An infinite sheet of corner-sharing squares of BaH₂, with a cell of 9.7 bohr and model ions

The sheet has two perpendicular axes of 9.7 bohr, and each cell holds Ba at (0, 0, 0) and H at (1/2, 0, 0), (0, 1/2, 0), given as two fractions of those axes and a height z in bohr. The atoms are clamped model ions, with Z = 2, r_c = 2.25 for Ba, and Z = 1, r_c = 0 for H (a bare nucleus). They repel as point charges, and attract an electron by −Z[erf(2r/r_c + 2) + erf(2r/r_c − 2)]/2r. Electrons, N = 4 per cell, move in all of three-dimensional space with kinetic energy p²/2 and repulsion 1/r (atomic units). Bound the ground-state energy per cell, e, in the limit of large periodic supercells. Then do the same for a second geometry (trigonal-prismatic (1H) layer), with N = 4. That sheet has two axes of 7.3 bohr at 120°, and each cell holds Ba at (0, 0, 0) and H at (1/3, 2/3, 3.1), (1/3, 2/3, −3.1), given as two fractions of those axes and a height z in bohr.

Bounds are rounded outwards (lower ones down, upper ones up). Gaps, percentages and bounds on energy differences come from the printed numbers.

From below. Replace the repulsion by erf(r/s)/r with s = 2.6, which is smaller and has a positive Fourier transform. Its energy then lies above its tangent at any reference charge (Onsager). Neutralize each ion by Gaussian clouds ∝ exp(−r²/w²), with the charges Ba 2 (w = 3.5); H 0.8 (w = 0.62) + 0.2 (w = 1.1). The electrons become independent, and a cloud of charge q adds q erf(r/√(w² + s²))/r to its ion's potential, which makes it short-ranged:

r | 0.8 | 2 | 3 | 5 | 7
Ba | 0.43 | 0.11 | −0.11 | −0.042 | −0.0066
H | −0.84 | −0.15 | −0.039 | −0.0018 | ≈ 0

The constants per cell are −N/(s√π) = −0.8680 for the electrons' self-energy, −0.8066 for the clouds', and 0.2126 from the leftover repulsions Σqq′ erfc(d/√(w² + w′² + s²))/d between sites at distance d. They come from these pairs, at unrounded d:

pair | d | number per cell | energy
Ba–H | 4.850 | 4 | 0.1995
H–H | 6.859 | 4 | 0.0003
Ba–Ba | 9.700 | 2 | 0.0117
Ba–H | 10.84 | 8 | 0.0008
others | – | – | 0.0003

Neumann walls can only lower the levels, so cut space at a centred slab of thickness 11. Outside it the potential exceeds −0.030, so nothing there lies below the Fermi level, −0.207. Each screened ion's potential is negative from the walls on, so adding its mirror images lowers the potential inside and makes it periodic. Those bands are certified with 4338 cosine and plane waves, where a Schur complement for the others costs 0.034, and on 121 k-points, where concavity in k costs 0.0035. With both allowances they sum to at least −0.9131, and the occupied ones, with all but the farthest waves' part of that complement, are:

band | parity | near k = 0 | sampled range | electrons | energy
1 | even in z | −0.245 | −0.245 to −0.224 | 2 | −0.4674
2 | even in z | −0.207 | −0.226 to −0.207 | 2 | −0.4358
The energies total −0.9032. Concavity, the farthest waves and rounding take off another 0.0099.

From above. Take Bloch orbitals that vanish on the walls (4045 waves, periodic parts frozen around each of 36 k-points). Confining the electric field to the slab can only raise its energy (Thomson), which bounds the electrostatics by an Ewald sum over mirror images, whose cores only repel. The freezing damps exchange at separation r by no more than a factor 1 − (r/32)², and what lies beyond is negative and dropped.

trial state | kinetic | ions and Hartree ≤ | exchange ≤ | e ≤ | time
unpolarized | 1.2034 | −1.9333 | −0.9337 | −1.663 | 8 s

The lower bound depends on the clouds as follows, each with its own s. The sums list the three constants in the order above, and gaps are relative to the trial state's exchange energy.

clouds | s | constants + bands | e ≥ | gap to −1.663, over 0.9337 | time
points (w = 0) | 3.6 | −0.6269 − 0.9403 + 0.0979 − 1.0582 | −2.528 | 93% | 31 s
Ba 2 (w = 3.5); H 1 (w = 0.82) | 2.7 | −0.8358 − 0.7843 + 0.2239 − 0.9808 | −2.377 | 76% | 28 s
Ba 2 (w = 3.5); H 0.8 (w = 0.62) + 0.2 (w = 1.1) | 2.6 | −0.8680 − 0.8066 + 0.2126 − 0.9131 | −2.376 | 76% | 26 s

At fixed clouds, s trades two losses, measured here in the best trial state: the dropped repulsion erfc(r/s)/r, mirror images included, and the energy of the density's fluctuations about its mean.

s | dropped repulsion | fluctuations | constants + bands | e ≥
1.2 | 0.119 | 1.07 | −1.8806 − 1.1593 + 0.1200 − 0.1031 | −3.023
1.8 | 0.215 | 0.530 | −1.2538 − 0.9724 + 0.1511 − 0.4173 | −2.493
2.6 | 0.341 | 0.255 | −0.8680 − 0.8066 + 0.2126 − 0.9131 | −2.376
3.2 | 0.436 | 0.162 | −0.7052 − 0.7182 + 0.2738 − 1.2502 | −2.400
3.9 | 0.555 | 0.103 | −0.5787 − 0.6376 + 0.3625 − 1.6243 | −2.479

The walls can also be moved in. The spreads are the electrons' uncertified rms z.

slab | potential outside ≥ | e ≥ (Neumann) | spread | e ≤ (Dirichlet) | spread
7 | −0.19 | −2.448 | 1.20 | −1.570 | 1.05
9 | −0.075 | −2.387 | 1.16 | −1.643 | 1.22
11 | −0.030 | −2.376 | 1.12 | −1.663 | 1.33

So −2.376 ≤ e ≤ −1.663, a gap of 0.178 per electron. Per cell it is 76% of the trial exchange energy and 43% of the upper bound's size. Narrowing the slab to 7 costs 0.072 below and 0.093 above. At s = 2.6 the two losses make up 47.8% and 35.8% of the gap, and the band sum's allowances 5.3%, which leaves 11.1% for the rest.

The second sheet. With s = 2.6 and the clouds Ba 2 (w = 4.4); H 0.8 (w = 0.62) + 0.2 (w = 1.1), the pair terms include 0.3484 from 6 Ba–H at 5.232, 0.0003 from 1 H–H at 6.200, 0.2068 from 3 Ba–Ba at 7.300, 0.0002 from 6 H–H at 7.300 and 0.0186 from 6 Ba–H at 8.981. In a slab of 17, the floor outside is −0.0089 and the bands fill to −0.302:

band | parity | near k = 0 | sampled range | electrons | energy
1 | even in z | −0.368 | −0.368 to −0.331 | 2 | −0.6888
2 | odd in z | −0.331 | −0.331 to −0.302 | 2 | −0.6241
The energies total −1.3129. Concavity, the farthest waves and rounding take off another 0.0091.

trial state | kinetic | ions and Hartree ≤ | exchange ≤ | e ≤ | time
unpolarized | 1.2034 | −1.9242 | −0.9249 | −1.645 | 30 s

clouds | s | constants + bands | e ≥ | gap to −1.645, over 0.9249 | time
points (w = 0) | 3.4 | −0.6638 − 0.9956 + 0.0756 − 0.9758 | −2.560 | 99% | 103 s
Ba 2 (w = 4.4); H 1 (w = 0.82) | 2.6 | −0.8680 − 0.7310 + 0.5897 − 1.3325 | −2.342 | 75% | 86 s
Ba 2 (w = 4.4); H 0.8 (w = 0.62) + 0.2 (w = 1.1) | 2.6 | −0.8680 − 0.7377 + 0.5870 − 1.3220 | −2.341 | 75% | 85 s

s | dropped repulsion | fluctuations | constants + bands | e ≥
1.2 | 0.118 | 1.07 | −1.8806 − 1.0723 + 0.4348 − 0.3913 | −2.910
1.8 | 0.216 | 0.535 | −1.2538 − 0.8923 + 0.4862 − 0.7840 | −2.444
2.6 | 0.356 | 0.259 | −0.8680 − 0.7377 + 0.5870 − 1.3220 | −2.341
3.2 | 0.473 | 0.165 | −0.7052 − 0.6578 + 0.6880 − 1.7067 | −2.382
3.9 | 0.631 | 0.105 | −0.5787 − 0.5868 + 0.8362 − 2.1628 | −2.493

slab | potential outside ≥ | e ≥ (Neumann) | spread | e ≤ (Dirichlet) | spread
13 | −0.063 | −2.360 | 3.07 | −1.629 | 2.93
15 | −0.024 | −2.344 | 3.02 | −1.643 | 2.99
17 | −0.0089 | −2.341 | 3.01 | −1.645 | 3.01

So −2.341 ≤ e ≤ −1.645, a gap of 0.174 per electron. Per formula unit, the second energy minus the first lies between −0.678 and 0.731, though the upper bounds alone differ by 0.018.